Raising a lower bound with many small moment matrices: 6 electrons in 5 orbitals of the molecule CNOC=O

The molecule C₂H₅NO₂ (SMILES CNOC=O, with its heavy atoms numbered from the left). Bond lengths in Å: N–O3 1.43; N–H9 1.03. We keep 6 electrons in 5 delocalized RHF/6-31G orbitals, named by their main parts, and freeze the other 34. Filled in the mean field: 1 = σ(N–O3) + σ(N–H9), 2 = σ(N–O3) − σ(N–H9), 3 = sp(N). Empty: 4 = σ*(N–O3), 5 = σ*(N–H9).

Let a_p and b_p remove an up and a down electron from orbital p, and E_pq = a_p†a_q + b_p†b_q. Then H = Σ h_pq E_pq + ½ Σ (pq|rs) (E_pq E_rs − δ_qr E_ps) is defined by these rounded integrals, with h_pq = h_qp and (pq|rs) = (qp|rs) = (rs|pq). Any others are set to zero. That can drop small repulsion integrals, apart from their mean field, which we add to h. With that and the rounding, this H is only a model of the active space. Energies are in millihartree.
h11 = −3760, h22 = −3327, h33 = −3176, h44 = −2815, h55 = −2393, h12 = 81, h13 = −53, h14 = −393, h15 = −263, h23 = −3, h24 = −156, h25 = 391, h34 = 29, h35 = 83, h45 = 68
(11|11) = 666, (11|22) = 578, (11|33) = 536, (11|44) = 643, (11|55) = 519, (22|22) = 587, (22|33) = 508, (22|44) = 563, (22|55) = 559, (33|33) = 695, (33|44) = 545, (33|55) = 510, (44|44) = 702, (44|55) = 476, (55|55) = 657
(12|12) = 157, (13|13) = 63, (14|14) = 132, (15|15) = 56, (23|23) = 32, (24|24) = 105, (25|25) = 118, (34|34) = 39, (35|35) = 39, (45|45) = 31
(11|12) = 22, (11|13) = −9, (11|14) = 71, (11|15) = 65, (11|23) = 2, (11|24) = −24, (11|25) = −64, (11|34) = 13, (11|35) = −18, (11|45) = 3, (22|12) = −37, (22|13) = −13, (22|14) = 24, (22|15) = 39, (22|23) = 6, (22|24) = 13, (22|25) = −48, (22|34) = −4, (22|35) = 4, (22|45) = −8, (33|12) = −42, (33|13) = 70, (33|14) = 104, (33|15) = 59, (33|23) = −11, (33|24) = 72, (33|25) = −115, (33|34) = −16, (33|35) = −32, (33|45) = −30, (44|12) = 79, (44|13) = −5, (44|14) = 50, (44|15) = 69, (44|23) = −11, (44|24) = −34, (44|25) = −91, (44|34) = 13, (44|35) = −38, (44|45) = −27, (55|12) = −130, (55|13) = −11, (55|14) = 75, (55|15) = 12, (55|23) = 33, (55|24) = 79, (55|25) = −9, (55|34) = −20, (55|35) = 23, (55|45) = 21
(12|13) = −6, (12|14) = −52, (12|15) = −4, (12|23) = −17, (12|24) = −82, (12|25) = −5, (12|34) = 35, (12|35) = −33, (12|45) = −28, (13|14) = 20, (13|15) = 6, (13|23) = −18, (13|24) = 26, (13|25) = −29, (13|34) = 16, (13|35) = 2, (13|45) = −16, (14|15) = 27, (14|23) = 19, (14|24) = 73, (14|25) = −44, (14|34) = −15, (14|35) = −18, (14|45) = 13, (15|23) = −15, (15|24) = −5, (15|25) = −67, (15|34) = −12, (15|35) = −13, (15|45) = −5, (23|24) = 11, (23|25) = 17, (23|34) = 6, (23|35) = −12, (23|45) = 10, (24|25) = −24, (24|34) = −26, (24|35) = 6, (24|45) = −7, (25|34) = 13, (25|35) = 33, (25|45) = 35, (34|35) = −4, (34|45) = −4, (35|45) = 11

E₀ is the lowest energy of this finite-basis H for 6 electrons with total spin 0. ⟨H⟩ is linear in the moments γ_pq = ⟨E_pq⟩ and Γ(pq|rs) = ⟨E_pq E_rs⟩ − δ_qr γ_ps, the spin-free one- and two-electron reduced density matrices (RDMs). As H is real, we can take the state to be real, with γ_pq = γ_qp and Γ(pq|rs) = Γ(rs|pq) = Γ(qp|sr). Minimizing ⟨H⟩ over all values of the moments that meet a chosen set of necessary conditions is a semidefinite program, and gives a lower bound (the variational 2-RDM method, or bootstrap).

Our operators are the excitations E_pq, the triplet excitations M_pq = √6 b_p†a_q, the singlet pairs S_pq = b_q a_p + b_p a_q, the triplet pairs T_pq = √6 a_q a_p, the hole pairs S† and T†, and c_p = √2 a_p and c†. The square roots only clear fractions. Averaging a state over all directions of its spin leaves γ and Γ unchanged, so we always do so, for trial states too. Then γ and Γ determine the averages of our operators' products. Normal ordering gives
⟨M_pq†M_rs⟩ = 3δ_pr γ_qs − Γ(qp|rs) − 2Γ(qs|rp)
⟨T_pq†T_rs⟩ = Γ(pr|qs) − Γ(ps|qr)
For holes, add 2δ_pq w_rs + 2δ_rs w_pq − δ_ps w_rq − δ_rq w_ps to each Γ(pq|rs), where w = δ − γ.

The N-representability conditions that we impose are:
- Sum rules, two for the number of electrons and one for the total spin: Σ γ_pp = 6, Σ_r Γ(pq|rr) = 5γ_pq and Σ_r Γ(pr|rq) = −γ_pq.
- Box bounds: 0 ≤ γ_pp ≤ 2, 0 ≤ Γ(pp|qq) ≤ 4, and any other γ is within ±1 and Γ within ±2.
- ⟨A†A⟩ ≥ 0 for each single operator A above.
- The square O†O has ⟨O†O⟩ ≥ 0 for every real combination O of the operators in a chosen basis, so that their moment matrix ⟨A†B⟩ is positive semidefinite. It has a block for each type of operator, and the constant 1 counts as type E. Complete blocks give the P (S, T), Q (S†, T†) and G (E, M) conditions.

This H is small enough to diagonalize, so we do that first. To make a trial state, we take the main kets of the exact lowest state, and optimize and round their amplitudes. This trial state, which we don't normalize, gives an upper bound. In its kets, pq creates the singlet pair a_p†b_q† + a_q†b_p†, and pp creates a_p†b_p†.
ψ = 500|11 22 33⟩ − 32|11 33 44⟩ − 32|11 33 55⟩ − 30|22 33 44⟩ + 22|12 33 44⟩ − 17|12 33 55⟩ − 16|11 22 44⟩ − 12|11 22 55⟩ + 11|11 23 55⟩ − 11|22 33 55⟩ − 10|11 23 44⟩ + 7|11 33 45⟩ − 6|13 22 44⟩ + 6|14 25 33⟩ − 6|22 33 45⟩ + 5|11 24 33⟩ − 5|13 22 45⟩ + 5|33 44 55⟩ + 4|11 23 45⟩ − 4|13 22 55⟩ − 3|12 33 45⟩ + 3|14 22 33⟩ + 2|11 44 55⟩ + 2|13 44 55⟩ − 2|15 22 33⟩
Its energy is U ≈ −12638.215, and its correlation energy, counted from its first ket, is 44. The orbitals hold 1.98, 1.97, 1.99, 0.03 and 0.02 electrons, each rounded separately. By the gap we mean U minus the lower bound, and by a gain or loss a rise or fall of the lower bound. We also solve with complete blocks beforehand, and use that bound and E₀ to judge our progress and decide when to stop.

We start with these operators in the basis:
Complete blocks: E, S, S†
The bound is then −12646.96.

Small matrices are cheaper than large ones, so instead of enlarging that basis we now choose small sets of operators of one type, and require each set's own moment matrix to be positive semidefinite. Sets may overlap. A step can start a new set, extend one, or merge two, and its cost is the number of new entries below the diagonal. At each step we look for moves that would rule out the current minimizer, and shortlist them by cheap estimates that use ψ. We try each candidate by solving again, and keep the one that gains most for its cost. Those that we show or work through are picked afterwards: the best of each sort of move, and a random sample of the others. Choices are made before rounding, and ties or very near ties are broken arbitrarily. Gains, losses and computed bounds follow from the rounded gaps, so a very small gain or loss shows as zero. Moments, matrix entries, weights and other diagnostics are each rounded from unrounded values, so they can disagree in the last digits, or show as zero when small. Numbers are computed in floating point unless they are called proved. Proved bounds are rounded outwards, and the windows between them come from the printed numbers, as do percentages. By the minimizer we mean the optimal moments, taken near their analytic centre if they aren't unique.

The dual solution is a certificate: it writes ⟨H⟩ as the bound plus nonnegative terms, such as weighted squares. A term's slack is its value in ψ, so the slacks add up to the gap and show where the bound, or ψ, falls short. In a tight certificate, an operator's square can therefore have a large weight only if the operator nearly annihilates ψ. A certificate's split into squares isn't unique, so squares that we quote in different places can come from different splits.

Step 1. The gap is 8.74. We try 18 candidates, and show 5.
Terms with most slack, taking at most one from each block: the square of S15† + 0.85 S24† − 0.62 S14† + 0.22 S22† + … with weight 69 has 2.6; the square of E45 − 0.73 E24 + 0.73 E11 − 1.7 + … with weight 69 has 1.2; the square of M55 with weight 103 has 0.7.
candidate | a violated O | ⟨O†O⟩ | in ψ | cost | gain
start {M12, M21} | M12 + 0.7 M21 | −0.013 | 0.017 | 1 | 0.15
start {M12, M21, M55} | M12 − 0.9 M55 + 0.7 M21 | −0.043 | 0.017 | 3 | 1.30
start {M44, M55} | M44 + M55 | −0.013 | 0.0043 | 1 | 0.23
start {M45, M55} | M55 + 0.4 M45 | −0.0066 | 0.012 | 1 | 0.31
start {T14†, T24†} | T14† + 0.7 T24† | −0.015 | 0.0027 | 1 | 1.00
We start {T14†, T24†}.

Step 2. The gap is 7.74. We try 18 candidates, and show 7.
Slack in each block or other part of the certificate, leaving out any that rounds to zero: single operators 0.8, E 2.7, S 0.4, S† 3.6, T† 0.2.
The minimizer has γ44 = 0.0316 (0.0295 in ψ) and Γ(22|44) = 0.019 (0.031 in ψ). For A = T14†, B = T24† and C = T25†,
⟨A†A⟩ = 6 − 3γ11 − 3γ44 + Γ(11|44) − Γ(14|41) = 0.008
⟨A†B⟩ = −3γ12 + Γ(12|44) − Γ(14|42) = −0.014, ⟨B†B⟩ = 6 − 3γ22 − 3γ44 + Γ(22|44) − Γ(24|42) = 0.022
⟨A†C⟩ = Γ(12|45) − Γ(15|42) = 0.006, ⟨B†C⟩ = −3γ45 + Γ(22|45) − Γ(24|52) = 0.017, ⟨C†C⟩ = 6 − 3γ22 − 3γ55 + Γ(22|55) − Γ(25|52) = 0.026
So O = A + 0.8B − 0.6C has ⟨O†O⟩ = −0.014, against 0.010 in ψ.
candidate | a violated O | ⟨O†O⟩ | in ψ | cost | gain
add T25† to {T14†, T24†} | T14† + 0.8 T24† − 0.6 T25† | −0.014 | 0.010 | 2 | 0.61
start {M32, M55} | M55 + 0.6 M32 | −0.0056 | 0.010 | 1 | 0.18
start {M44, M55} | M44 + M55 | −0.014 | 0.0043 | 1 | 0.34
start {M45, M54, M55} | M55 + 0.5 M45 + 0.5 M54 | −0.023 | 0.021 | 3 | 0.76
start {M54, M55} | M55 + 0.4 M54 | −0.0090 | 0.014 | 1 | 0.46
start {T15†, T25†} | T15† − T25† | −0.011 | 0.0082 | 1 | 0.35
start {T15†, T25†, T34†} | T15† − 0.9 T25† − 0.7 T34† | −0.022 | 0.0031 | 3 | 0.88
We start {M54, M55}.

Step 3. The gap is 7.28. We try 18 candidates, and show 5.
The minimizer has γ44 = 0.0311 (0.0295 in ψ) and Γ(22|44) = 0.020 (0.031 in ψ). For A = T14†, B = T24† and C = T25†,
⟨A†A⟩ = 6 − 3γ11 − 3γ44 + Γ(11|44) − Γ(14|41) = 0.008
⟨A†B⟩ = −3γ12 + Γ(12|44) − Γ(14|42) = −0.0132, ⟨B†B⟩ = 6 − 3γ22 − 3γ44 + Γ(22|44) − Γ(24|42) = 0.023
⟨A†C⟩ = Γ(12|45) − Γ(15|42) = 0.004, ⟨B†C⟩ = −3γ45 + Γ(22|45) − Γ(24|52) = 0.017, ⟨C†C⟩ = 6 − 3γ22 − 3γ55 + Γ(22|55) − Γ(25|52) = 0.024
So O = A + 0.8B − 0.6C has ⟨O†O⟩ = −0.011, against 0.010 in ψ.
candidate | a violated O | ⟨O†O⟩ | in ψ | cost | gain
add M45 to {M54, M55} | M55 + 0.5 M45 + 0.4 M54 | −0.0086 | 0.017 | 2 | 0.30
add T25† to {T14†, T24†} | T14† + 0.8 T24† − 0.6 T25† | −0.011 | 0.010 | 2 | 0.39
start {M32, M44} | M44 − 0.5 M32 | −0.0032 | 0.010 | 1 | 0.12
start {T14†, T15†, T25†} | T15† − 0.9 T25† + 0.8 T14† | −0.027 | 0.0057 | 3 | 1.06
start {T15†, T25†, T34†} | T15† − 0.9 T25† − 0.7 T34† | −0.019 | 0.0031 | 3 | 0.64
We start {T14†, T15†, T25†}.

Step 4. The gap is 6.22. We try 18 candidates, and show 8.
candidate | a violated O | ⟨O†O⟩ | in ψ | cost | gain
merge {T14†, T24†} and {T14†, T15†, T25†} | T15† − 0.7 T24† − 0.6 T25† | −0.0063 | 0.011 | 2 | 0.20
add M32 to {M54, M55} | M55 + 0.8 M32 + 0.3 M54 | −0.0094 | 0.016 | 2 | 0.25
add T15† to {T14†, T24†} | T24† + 0.7 T14† − 0.6 T15† | −0.0062 | 0.011 | 2 | 0.20
add T34† to {T14†, T15†, T25†} | T15† − T34† − 0.9 T25† | −0.015 | 0.0035 | 3 | 0.23
start {M22, M44, M55} | M44 + 0.7 M55 − 0.4 M22 | −0.010 | 0.0094 | 3 | 0.24
start {M44, M54} | M44 − 0.2 M54 | −0.0027 | 0.0079 | 1 | 0.05
start {M44, M55} | M44 + 0.8 M55 | −0.0079 | 0.0038 | 1 | 0.21
start {T24†, T34†, T35†} | T34† − 0.9 T24† − 0.9 T35† | −0.014 | 0.0088 | 3 | 0.13
We start {M44, M55}.

Step 5. The gap is 6.01. We try 18 candidates, and show 8.
candidate | a violated O | ⟨O†O⟩ | in ψ | cost | gain
merge {T14†, T24†} and {T14†, T15†, T25†} | T15† − 0.7 T24† − 0.6 T25† | −0.011 | 0.011 | 2 | 0.30
add T15† to {T14†, T24†} | T24† + 0.7 T14† − 0.6 T15† | −0.0077 | 0.011 | 2 | 0.23
add T24† to {T14†, T15†, T25†} | T15† − 0.7 T24† − 0.6 T25† | −0.011 | 0.011 | 3 | 0.30
add T35† to {T14†, T15†, T25†} | T35† + 0.9 T25† − 0.7 T15† | −0.0075 | 0.0094 | 3 | 0.17
start {M23, M32} | M32 + 0.4 M23 | −0.0074 | 0.0066 | 1 | 0.20
start {M23, M32, M44} | M32 − 0.7 M44 + 0.5 M23 | −0.019 | 0.011 | 3 | 0.33
start {M23, M32, M55} | M32 + 0.7 M55 + 0.5 M23 | −0.022 | 0.011 | 3 | 0.40
start {M32, M44} | M44 − 0.7 M32 | −0.0036 | 0.012 | 1 | 0.03
We start {M23, M32}.

Step 6. The gap is 5.81. We try 18 candidates, and show 7.
The minimizer has Γ(22|44) = 0.020 (0.031 in ψ) and γ44 = 0.0318 (0.0295 in ψ). For A = T24†, B = T14† and C = T15†,
⟨A†A⟩ = 6 − 3γ22 − 3γ44 + Γ(22|44) − Γ(24|42) = 0.019
⟨A†B⟩ = −3γ12 + Γ(12|44) − Γ(14|42) = −0.0107, ⟨B†B⟩ = 6 − 3γ11 − 3γ44 + Γ(11|44) − Γ(14|41) = 0.006
⟨A†C⟩ = Γ(12|54) − Γ(14|52) = 0.0217, ⟨B†C⟩ = −3γ45 + Γ(11|45) − Γ(14|51) = −0.004, ⟨C†C⟩ = 6 − 3γ11 − 3γ55 + Γ(11|55) − Γ(15|51) = 0.024
So O = A + 0.8B − 0.7C has ⟨O†O⟩ = −0.0084, against 0.012 in ψ.
candidate | a violated O | ⟨O†O⟩ | in ψ | cost | gain
merge {T14†, T24†} and {T14†, T15†, T25†} | T15† − 0.7 T24† − 0.6 T25† | −0.0089 | 0.011 | 2 | 0.28
add M45 to {M54, M55} | M55 + 0.4 M45 + 0.3 M54 | −0.0038 | 0.011 | 2 | 0.11
add M51 to {M44, M55} | M55 + 0.8 M44 + 0.02 M51 | −0.0018 | 0.0049 | 2 | 0.06
add M55 to {M23, M32} | M32 + 0.9 M55 + 0.4 M23 | −0.011 | 0.010 | 2 | 0.20
add T15† to {T14†, T24†} | T24† + 0.8 T14† − 0.7 T15† | −0.0084 | 0.012 | 2 | 0.24
add T24† to {T14†, T15†, T25†} | T15† − 0.7 T24† − 0.6 T25† | −0.0089 | 0.011 | 3 | 0.28
start {T24†, T34†, T35†} | T34† − 0.8 T24† − 0.7 T35† | −0.0084 | 0.0061 | 3 | 0.07
We merge {T14†, T24†} and {T14†, T15†, T25†}.

Step 7. The gap is 5.53. We try 18 candidates, and show 8.
Slack by part: E 1.4, M 0.7, S 0.8, S† 1.9, T† 0.7.
candidate | a violated O | ⟨O†O⟩ | in ψ | cost | gain
merge {M54, M55} and {M23, M32} | M32 + M55 + 0.4 M23 | −0.013 | 0.012 | 4 | 0.26
add M21 to {M54, M55} | M55 − 0.2 M21 + 0.2 M54 | −0.0017 | 0.0080 | 2 | 0.06
add M33 to {M44, M55} | M44 + M55 + 0.3 M33 | −0.0014 | 0.0050 | 2 | 0.05
add M55 to {M23, M32} | M32 + M55 + 0.4 M23 | −0.013 | 0.012 | 2 | 0.20
add T45† to {T14†, T15†, T24†, T25†} | T14† + 0.5 T24† + 0.02 T45† | −0.0026 | 0.0030 | 4 | 0.14
start {M12, M21, M44} | M44 + 0.6 M12 + 0.5 M21 | −0.0090 | 0.011 | 3 | 0.11
start {M12, M21, M55} | M55 − 0.6 M12 − 0.4 M21 | −0.0060 | 0.0092 | 3 | 0.07
start {T24†, T34†} | T34† − 0.5 T24† | −0.0023 | 0.0035 | 1 | 0.02
We add M55 to {M23, M32}.

Step 8. The gap is 5.33. We try 18 candidates, and show 7.
Terms with most slack: the square of S24† + 0.87 S15† − 0.67 S14† + 0.66 S22† + … with weight 34 has 1.2; the square of E45 + 0.8 E21 − 0.79 E24 − 0.57 + … with weight 34 has 0.8.
The minimizer has Γ(13|22) = 0.002 (0.010 in ψ; coefficient −26 in ⟨H⟩, counting every term with this moment). For A = M22, B = M11 and C = M13,
⟨A†A⟩ = 3γ22 − 3Γ(22|22) = 0.0111
⟨A†B⟩ = −Γ(11|22) − 2Γ(12|21) = −0.0116, ⟨B†B⟩ = 3γ11 − 3Γ(11|11) = 0.0157
⟨A†C⟩ = −2Γ(12|23) − Γ(13|22) = 0.0058, ⟨B†C⟩ = 3γ13 − 3Γ(11|13) = 0.0128, ⟨C†C⟩ = 3γ33 − 2Γ(11|33) − Γ(13|31) = 0.048
So O = A + 0.9B − 0.4C has ⟨O†O⟩ = −0.0032, against 0.0061 in ψ.
candidate | a violated O | ⟨O†O⟩ | in ψ | cost | gain
merge {M54, M55} and {M23, M32, M55} | M55 + 0.7 M32 + 0.3 M23 + 0.2 M54 | −0.0023 | 0.0092 | 2 | 0.06
add M21 to {M23, M32, M55} | M32 + 0.7 M55 + 0.5 M23 − 0.3 M21 | −0.0047 | 0.0085 | 3 | 0.12
add M45 to {M23, M32, M55} | M32 + 0.7 M55 + 0.4 M23 + 0.3 M45 | −0.0021 | 0.011 | 3 | 0.04
add M52 to {M23, M32, M55} | M32 + 0.7 M55 + 0.4 M23 + 0.02 M52 | −0.0015 | 0.011 | 3 | 0.03
add M54 to {M23, M32, M55} | M55 + 0.7 M32 + 0.3 M23 + 0.2 M54 | −0.0023 | 0.0092 | 3 | 0.06
start {M11, M13, M22} | M22 + 0.9 M11 − 0.4 M13 | −0.0032 | 0.0061 | 3 | 0.03
start {T14†, T24†, T45†} | T14† + 0.5 T24† + 0.02 T45† | −0.0027 | 0.0030 | 3 | 0.12
We start {T14†, T24†, T45†}.

Step 9. The gap is 5.21. We try 18 candidates, and show 9.
The minimizer has Γ(44|55) = 0.028 (0.003 in ψ) and Γ(55|55) = 0.023 (0.017 in ψ). For A = M44, B = M55 and C = M33,
⟨A†A⟩ = 3γ44 − 3Γ(44|44) = 0.0013
⟨A†B⟩ = −Γ(44|55) − 2Γ(45|54) = −0.00173, ⟨B†B⟩ = 3γ55 − 3Γ(55|55) = 0.0023
⟨A†C⟩ = −Γ(33|44) − 2Γ(34|43) = −0.0008, ⟨B†C⟩ = −Γ(33|55) − 2Γ(35|53) = −0.0040, ⟨C†C⟩ = 3γ33 − 3Γ(33|33) = 0.013
So O = A + B + 0.3C has ⟨O†O⟩ = −0.0016, against 0.0050 in ψ.
candidate | a violated O | ⟨O†O⟩ | in ψ | cost | gain
merge {M54, M55} and {M23, M32, M55} | M55 + 0.7 M32 + 0.3 M23 + 0.2 M54 | −0.0023 | 0.0092 | 2 | 0.07
merge {T14†, T15†, T24†, T25†} and {T14†, T24†, T45†} | T14† + 0.6 T24† − 0.14 T25† + 0.01 T45† | −0.00026 | 0.0015 | 2 | 0.03
add M33 to {M54, M55} | M55 + 0.3 M33 + 0.2 M54 | −0.0013 | 0.0079 | 2 | 0.02
add M33 to {M44, M55} | M44 + M55 + 0.3 M33 | −0.0016 | 0.0050 | 2 | 0.04
add M21 to {M23, M32, M55} | M32 + 0.8 M55 + 0.5 M23 − 0.3 M21 | −0.0050 | 0.0092 | 3 | 0.12
add T35† to {T14†, T15†, T24†, T25†} | T25† + 0.9 T35† − 0.8 T15† | −0.0054 | 0.0095 | 4 | 0.13
add T34† to {T14†, T24†, T45†} | T14† − 0.9 T34† + 0.8 T24† | −0.0039 | 0.0048 | 3 | 0.06
start {M12, M21, M44} | M44 + 0.7 M12 + 0.5 M21 | −0.012 | 0.011 | 3 | 0.11
start {T24†, T34†, T35†} | T34† − 0.8 T35† − 0.7 T24† | −0.0067 | 0.0050 | 3 | 0.03
We add M21 to {M23, M32, M55}.

Step 10. The gap is 5.09. We try 18 candidates, and show 5.
candidate | a violated O | ⟨O†O⟩ | in ψ | cost | gain
merge {M54, M55} and {M21, M23, M32, M55} | M55 + 0.5 M32 − 0.3 M21 + 0.3 M23 + 0.3 M54 | −0.0049 | 0.010 | 3 | 0.13
add M22 to {M44, M55} | M44 + 0.6 M55 − 0.3 M22 | −0.00092 | 0.0072 | 2 | 0.02
add M54 to {M21, M23, M32, M55} | M55 − 0.3 M21 + 0.3 M54 + 0.1 M23 | −0.0024 | 0.012 | 4 | 0.13
add T34† to {T14†, T24†, T45†} | T14† − 0.9 T34† + 0.8 T24† | −0.0028 | 0.0048 | 3 | 0.04
start {M12, M21, M44} | M44 + 0.7 M12 + 0.5 M21 | −0.010 | 0.011 | 3 | 0.07
We merge {M54, M55} and {M21, M23, M32, M55}.

Step 11. The gap is 4.96. We try 18 candidates, and show 4.
The minimizer has Γ(12|44) = −0.012 (−0.022 in ψ; coefficient 158 in ⟨H⟩) and Γ(44|44) = 0.0305 (0.0270 in ψ). For A = M44, B = M12 and C = M21,
⟨A†A⟩ = 3γ44 − 3Γ(44|44) = 0.0014
⟨A†B⟩ = −Γ(12|44) − 2Γ(14|42) = −0.0054, ⟨B†B⟩ = 3γ22 − 2Γ(11|22) − Γ(12|21) = 0.021
⟨A†C⟩ = −Γ(12|44) − 2Γ(14|42) = −0.005, ⟨B†C⟩ = −3Γ(12|12) = −0.025, ⟨C†C⟩ = 3γ11 − 2Γ(11|22) − Γ(12|21) = 0.045
So O = A + 0.6B + 0.4C has ⟨O†O⟩ = −0.0063, against 0.0092 in ψ.
candidate | a violated O | ⟨O†O⟩ | in ψ | cost | gain
merge {T14†, T15†, T24†, T25†} and {T14†, T24†, T45†} | T14† + 0.64 T24† − 0.2 T15† + 0.01 T45† | −0.00024 | 0.0020 | 2 | 0.03
add T35† to {T14†, T15†, T24†, T25†} | T25† + T35† − 0.8 T15† | −0.0054 | 0.011 | 4 | 0.10
start {M12, M21, M44} | M44 + 0.6 M12 + 0.4 M21 | −0.0063 | 0.0092 | 3 | 0.05
start {T15†, T25†, T34†} | T34† − 0.9 T15† + 0.8 T25† | −0.0062 | 0.0032 | 3 | 0.02
We add T35† to {T14†, T15†, T24†, T25†}.

Step 12. The gap is 4.86. We try 18 candidates, and show 7.
The minimizer has γ55 = 0.023 (0.019 in ψ) and Γ(11|55) = 0.022 (0.030 in ψ). For A = T34†, B = T15† and C = T25†,
⟨A†A⟩ = 6 − 3γ33 − 3γ44 + Γ(33|44) − Γ(34|43) = 0.0025
⟨A†B⟩ = Γ(13|54) − Γ(14|53) = 0.0063, ⟨B†B⟩ = 6 − 3γ11 − 3γ55 + Γ(11|55) − Γ(15|51) = 0.0223
⟨A†C⟩ = Γ(23|54) − Γ(24|53) = 0.0008, ⟨B†C⟩ = −3γ12 + Γ(12|55) − Γ(15|52) = 0.0208, ⟨C†C⟩ = 6 − 3γ22 − 3γ55 + Γ(22|55) − Γ(25|52) = 0.021
So O = A − 0.9B + 0.7C has ⟨O†O⟩ = −0.0056, against 0.0034 in ψ.
candidate | a violated O | ⟨O†O⟩ | in ψ | cost | gain
merge {T14†, T24†, T45†} and {T14†, T15†, T24†, T25†, T35†} | T14† + 0.9 T24† − 0.8 T15† + 0.6 T25† + 0.4 T35† + 0.02 T45† | −0.0011 | 0.0080 | 3 | 0.04
add M42 to {M44, M55} | M44 + 0.8 M55 − 0.01 M42 | −0.00092 | 0.0032 | 2 | 0.02
add T34† to {T14†, T24†, T45†} | T14† − T34† + 0.7 T24† | −0.0038 | 0.0066 | 3 | 0.07
add T35† to {T14†, T24†, T45†} | T14† + 0.5 T24† + 0.25 T35† + 0.01 T45† | −0.00022 | 0.0024 | 3 | 0.01
add T34† to {T14†, T15†, T24†, T25†, T35†} | T34† − 0.9 T15† + 0.7 T25† | −0.0056 | 0.0034 | 5 | 0.10
start {T14†, T24†, T34†} | T14† − T34† + 0.7 T24† | −0.0038 | 0.0066 | 3 | 0.03
start {T15†, T25†, T34†} | T34† − 0.9 T15† + 0.7 T25† | −0.0056 | 0.0034 | 3 | 0.02
We add T34† to {T14†, T24†, T45†}.

Step 13. The gap is 4.79. We try 18 candidates, and show 9.
candidate | a violated O | ⟨O†O⟩ | in ψ | cost | gain
merge {T14†, T15†, T24†, T25†, T35†} and {T14†, T24†, T34†, T45†} | T34† − 0.9 T15† + 0.8 T25† + 0.002 T45† | −0.0054 | 0.0032 | 6 | 0.09
add M22 to {M44, M55} | M44 + 0.7 M55 − 0.3 M22 | −0.00056 | 0.0072 | 2 | 0.01
add M24 to {M44, M55} | M44 + 0.9 M55 − 0.1 M24 | −0.00075 | 0.0033 | 2 | 0.02
add M33 to {M44, M55} | M44 + 0.9 M55 + 0.3 M33 | −0.0012 | 0.0047 | 2 | 0.03
add M43 to {M44, M55} | M44 + 0.8 M55 − 0.01 M43 | −0.00039 | 0.0044 | 2 | 0.01
add M31 to {M21, M23, M32, M54, M55} | M55 + 0.7 M32 + 0.4 M23 − 0.3 M21 + 0.26 M54 − 0.2 M31 | −0.00050 | 0.011 | 5 | 0.01
add T12† to {T14†, T15†, T24†, T25†, T35†} | T14† + 0.7 T24† − 0.2 T15† + 0.2 T35† − 0.1 T12† | −0.00032 | 0.0027 | 5 | 0.01
add T35† to {T14†, T24†, T34†, T45†} | T34† − 0.6 T35† − 0.5 T24† − 0.01 T45† | −0.0013 | 0.0036 | 4 | 0.02
start {M12, M21, M44} | M44 + 0.6 M12 + 0.4 M21 | −0.0028 | 0.0092 | 3 | 0.01
We add M33 to {M44, M55}.

Step 14. The gap is 4.76. We try 18 candidates, and show 7.
The minimizer has Γ(44|55) = 0.031 (0.003 in ψ). For A = M44, B = M55 and C = M24,
⟨A†A⟩ = 3γ44 − 3Γ(44|44) = 0.00228
⟨A†B⟩ = −Γ(44|55) − 2Γ(45|54) = −0.002358, ⟨B†B⟩ = 3γ55 − 3Γ(55|55) = 0.00333
⟨A†C⟩ = −3Γ(24|44) = 0.00419, ⟨B†C⟩ = −Γ(24|55) − 2Γ(25|54) = 0.00346, ⟨C†C⟩ = 3γ44 − 2Γ(22|44) − Γ(24|42) = 0.066
So O = A + 0.8B − 0.1C has ⟨O†O⟩ = −0.000093, against 0.0031 in ψ.
candidate | a violated O | ⟨O†O⟩ | in ψ | cost | gain
merge {T14†, T15†, T24†, T25†, T35†} and {T14†, T24†, T34†, T45†} | T34† − 0.9 T15† + 0.8 T25† + 0.004 T45† | −0.0057 | 0.0032 | 6 | 0.10
add M24 to {M33, M44, M55} | M44 + 0.9 M55 + 0.3 M33 − 0.1 M24 | −0.00085 | 0.0040 | 3 | 0.04
add M42 to {M33, M44, M55} | M44 + 0.6 M55 − 0.02 M42 | −0.00060 | 0.0039 | 3 | 0.05
add T12† to {T14†, T24†, T34†, T45†} | T14† + 0.5 T24† − 0.07 T12† + 0.008 T45† | −0.00011 | 0.0015 | 4 | 0.02
add T15† to {T14†, T24†, T34†, T45†} | T14† + 0.63 T24† − 0.17 T15† + 0.01 T45† | −0.00019 | 0.0018 | 4 | 0.02
add T35† to {T14†, T24†, T34†, T45†} | T14† + T24† − T34† + 0.8 T35† + 0.02 T45† | −0.0023 | 0.0086 | 4 | 0.03
start {M12, M21, M44} | M44 + 0.6 M12 + 0.4 M21 | −0.0030 | 0.0092 | 3 | 0.02
We add M42 to {M33, M44, M55}.

Steps 15 to 17, showing only what we keep:
step | gap | choice | cost | gain
15 | 4.71 | merge {T14†, T15†, T24†, T25†, T35†} and {T14†, T24†, T34†, T45†} | 6 | 0.09
16 | 4.62 | add M13 to {M33, M42, M44, M55} | 4 | 0.04
17 | 4.58 | add M12 to {M21, M23, M32, M54, M55} | 5 | 0.04

We stop here to keep the program small. We end with 3 sets and 46 entries, for which the bound is −12642.76 and the gap is 4.54:
set | loss if removed
M13, M33, M42, M44, M55 | 0.30
M12, M21, M23, M32, M54, M55 | 0.33
T14†, T15†, T24†, T25†, T34†, T35†, T45† | 1.32
Merging all the sets of each type would take 66 entries and leave a gap of 4.47.

Completing every block, which gives all of P, Q and G, would leave a gap of 2.272. Adding the T1 and T2 conditions as well, ⟨O†O + OO†⟩ ≥ 0 for every cubic O, would leave 0.322.

The sum-of-squares certificate for the conditions that we chose, rounded to rational numbers and verified in exact arithmetic, proves E₀ ≥ −12642.76. These are some of its main squares:
weight | operator | slack
288 | S12† − 0.17 S14† − 0.14 S24† − 0.12 S23† + … | 0.10
228 | E25 − 0.62 E15 − 0.45 E14 − 0.64 + … | 0.26
174 | E14 + 0.82 E24 − 0.15 E21 + 0.13 E55 + … | 0.14
146 | S11† + 0.36 S22† + 0.1 S33† + 0.1 S44† + … | 0.26
94 | S22† − 0.42 S14† + 0.24 S33† + 0.18 S25† + … | 0.48
67 | S44 − 0.23 S24 − 0.18 S45 + 0.09 S12 + … | 0.09
Since S12† puts an electron into the nearly full σ(N–O3) + σ(N–H9), it nearly annihilates ψ, and its square averages to only 0.013 there.
Since E25 takes an electron from the nearly empty σ*(N–H9), it nearly annihilates ψ, and its square averages to only 0.014 there.
To see why S11† and S44† go together, note that S11†|22 33 44⟩ = S44†|11 22 33⟩. These kets have amplitudes −30 and 500 in ψ, so they cancel in S11† + 0.06 S44†. Its square averages to 0.0032 in ψ, against 0.017 for S11† alone.

With the trial state, we have proved −12642.76 ≤ E₀ ≤ −12638.21, a window of 4.55, or 10% of ψ's correlation energy. Our earlier diagonalization gave E₀ ≈ −12638.53, so the lower bound is off by 4.23 and the upper by 0.32.